A moment bootstrap for the Hubbard model on a two-dimensional net with 12-rings and five sites per cell at n = 1

Spin-½ electrons move on an infinite two-dimensional lattice with sites A, B, C, D and E in each cell. Each cell's bonds, with the far end's cell offset in brackets, are of four types:
  α: A–C, B–D
  β: A–D
  γ: C–E, B–E(0,1)
  δ: E–E(1,1)
Coordination numbers are 2 for A, B, C and D, and 4 for E.

  H = −Σ_bonds t T_ij + Σ_sites (U/2) q_i²,

with T_ij = Σ_σ (c†_iσ c_jσ + h.c.) and q_i = n_i − 1. Here t = 1 and U = 4. There is n = 1 electron per site, and e is the ground-state energy per site. Which families of operators raise the lower bound on e most?

Bounds on e are rounded outwards (lower ones down, upper ones up), and a tiny safety margin can shift even round values. Gaps and percentages come from the rounded bounds.

For any operators O_a, the matrix ⟨O_a† O_b⟩ is positive semidefinite. The expectation values (moments) of a ground state averaged over the symmetries of H, particle–hole included, obey this. So the least energy of all symmetric moments that do, and that have the given density, is a lower bound, which a sum of squares certifies. Sites are named by position, so B10 is site B of cell (1,0). The equations of motion
  [c↑(A00), H] = 4(n↓(A00) − ½) c↑(A00) − [c↑(C00) + c↑(D00)],
  [c↑(B00), H] = 4(n↓(B00) − ½) c↑(B00) − [c↑(D00) + c↑(E01)],
  [c↑(E11), H] = −[c↑(E00) + c↑(B10) + c↑(C11) + c↑(E22)] + 4(n↓(E11) − ½) c↑(E11)
suggest which O to try.

Positive density matrices on single bonds, kept throughout, give e ≥ −1.6001. At that optimum the amplitudes g = ⟨c†_i↑ c_j↑⟩ around site E have Σg² = 4 × 0.4616² ≈ 0.852, above Pauli's limit ⟨n↑⟩(1 − ⟨n↑⟩) = 0.500 × 0.500 ≈ 0.250. Operators are taken from windows: those of radius 0 to 4, counted in bonds, around the site B00 hold 1, 3, 7, 15 and 27 sites. Taking as O every c_i and c†_i in the largest window gives −1.1505. That optimum has Σg² = 2 × 0.280² + 2 × 0.191² ≈ 0.230. The site is empty, spin up, spin down or doubly occupied with probabilities 0.044, 0.456, 0.456 and 0.044, for which Cauchy–Schwarz allows 0.456(√0.044 + √0.044)² ≈ 0.080, so no state has these moments. Adding b_iσ = (2n_i,−σ − 1)c_iσ gives −0.7583. With windows of radius 0, 1, 2, 3 and 4 this bound is −1.6001, −1.2128, −0.8021, −0.7647 and −0.7583.

Upper bounds come from trial states. Uncorrelated sites, filled at random so as to minimize just the on-site terms, have energy 0. A Hartree–Fock state in a doubled cell (local spins up to 0.39, hardly any net spin) gives e ≤ −0.5437. Separate strips holding 17/18 of the bonds, in matrix-product states of bond dimension 120, give e ≤ −0.6086. A gap is the distance from a lower bound to −0.6086, relative to the energy 0.6086 gained over the uncorrelated sites.

Each round now tries every remaining family and keeps the best. One-site operators fill the window of radius 3, and the others that of radius 2, which has 6 bonds. Here a pair i, j is a bond; a triple i, j, k is any three connected sites; l is two bonds from i; S is the spin. Adjoints and all spin components are included. The 4-site ρ is the density matrix of the sites A00 B00 D00 E01 and B00 C01 E01 E12. A ground state also has ⟨[H, O]⟩ = 0, which is tried for number-conserving O of low degree whose equation needs no new moments. Trials above a size limit were skipped. Each entry is the rise of the rounded lower bound, in percent of the distance 0.1497 from −0.7583 to the upper bound, and 0 stands for anything under 0.05.
family | new moments at first | round 1 | round 2 | round 3 | round 4 | round 5 | round 6
{n_i, n_i², S_i, c†_i c_j} | 172 | 0 | 0 | 0.2 | 0.1 | 0 | not tried
{c_i c_i, c_i c_j} | 54 | 0 | 0 | 0.2 | 0.1 | 0 | 0
q_i c_j | 138 | 7.9 | 0.5 | 1.1 | 1.1 | 1.1 | not tried
S_i c_j | 148 | 30.5 | kept | kept | kept | kept | kept
c†_i c_j c_j | 135 | 2.3 | 0.3 | 1.7 | 1.5 | 1.3 | kept
q_i q_j | 15 | 0 | 0 | 0 | 0 | 0 | 0
S_i b_j | 148 | 16.6 | 6.6 | 3.5 | kept | kept | kept
c†_i c_j c_k | 540 | 7.5 | 4.4 | 2.8 | not tried | not tried | not tried
c_i c_j c_k | 53 | 0 | 0 | 0 | 0 | 0 | 0
S_i c_l | 186 | 9.3 | 5.7 | 3.4 | 4.2 | kept | kept
S_i S_l | 39 | 0 | 0 | 0 | 0 | 0 | 0
4-site ρ | 712 | 24.4 | 6.9 | kept | kept | kept | kept
⟨[H, O]⟩ = 0 | 0 | 0 | 0.3 | 1.5 | 0.9 | 0.7 | 0.7
Once 4-site ρ is in, the gain from c†_i c_j c_j grows from 0.3% to 1.7%. Once 4-site ρ is in, the gain from ⟨[H, O]⟩ = 0 grows from 0.3% to 1.5%. Most of what 4-site ρ offered in round 1 is also supplied by S_i c_j.

In the ladder each row adds to those above it. The last columns are some uncertified means at one optimum. Sums and limits use their unrounded values.
added | moments | largest matrix | seconds for this solve alone | lower bound | gap | T_ij on α | T_ij on γ | T_ij on δ | S_i·S_j on γ | S_i·S_j on δ | Σg² | its Cauchy–Schwarz limit
bonds only | 27 | 4 | <0.1 | −1.6001 | 163% | 1.846 | 1.846 | 1.846 | −0.519 | −0.519 | 0.852 | 0.213
c_i | 59 | 27 | <0.1 | −1.1505 | 89% | 1.288 | 1.120 | 0.764 | −0.661 | −0.536 | 0.230 | 0.080
b_i | 157 | 54 | <0.1 | −0.7583 | 25% | 1.083 | 0.881 | 0.720 | −0.425 | −0.338 | 0.162 | 0.180
S_i c_j | 305 | 66 | 0.2 | −0.7127 | 17% | 1.128 | 0.868 | 0.728 | −0.248 | −0.151 | 0.160 | 0.195
4-site ρ | 987 | 66 | 2 | −0.7024 | 15% | 1.116 | 0.874 | 0.730 | −0.241 | −0.130 | 0.162 | 0.195
S_i b_j | 1136 | 78 | 1 | −0.6972 | 15% | 1.125 | 0.870 | 0.738 | −0.242 | −0.127 | 0.163 | 0.198
S_i c_l | 1358 | 94 | 2 | −0.6909 | 14% | 1.132 | 0.854 | 0.741 | −0.237 | −0.114 | 0.160 | 0.199
c†_i c_j c_j | 1518 | 106 | 3 | −0.6889 | 13% | 1.129 | 0.852 | 0.743 | −0.236 | −0.116 | 0.160 | 0.199
⟨[H, O]⟩ = 0 | 1518 | 106 | 3 | −0.6879 | 13% | 1.133 | 0.857 | 0.712 | −0.241 | −0.118 | 0.155 | 0.196
A spin with four neighbours has Σ_j S_i·S_j ≥ −1.5. In the row 'b_i', site E holds a spin with probability 0.764, which allows −1.146, yet the sum is −1.527. The later rows respect this to 0.01 at that site.

From the bound −0.6879 after round 6, leaving out c_i costs 0.0423; b_i costs 0.0267; S_i c_j costs 0.0097; S_i b_j costs 0.0059; S_i c_l costs 0.0059; 4-site ρ costs 0.0049; c†_i c_j c_j costs 0.0019; ⟨[H, O]⟩ = 0 costs 0.0010.

The gap 0.0793 of the best bound splits among the terms of H by the difference of their uncertified means:
term | coefficient per site | mean in the bound | in the best trial state | part of the gap
q_i² on A and D | 0.8 | 0.210 | 0.195 | −0.012
q_i² on B and C | 0.8 | 0.204 | 0.194 | −0.008
q_i² on E | 0.4 | 0.268 | 0.249 | −0.008
T_ij on α bonds | −0.4 | 1.133 | 1.050 | 0.033
T_ij on β bonds | −0.2 | 0.941 | 0.855 | 0.017
T_ij on γ bonds | −0.4 | 0.857 | 0.820 | 0.015
T_ij on δ bonds | −0.2 | 0.712 | 0.503 | 0.042

Result: −0.6879 ≤ e ≤ −0.6086, a gap of 13%. The best mean-field energy found, −0.5437, is too high by 0.0649 to 0.1442.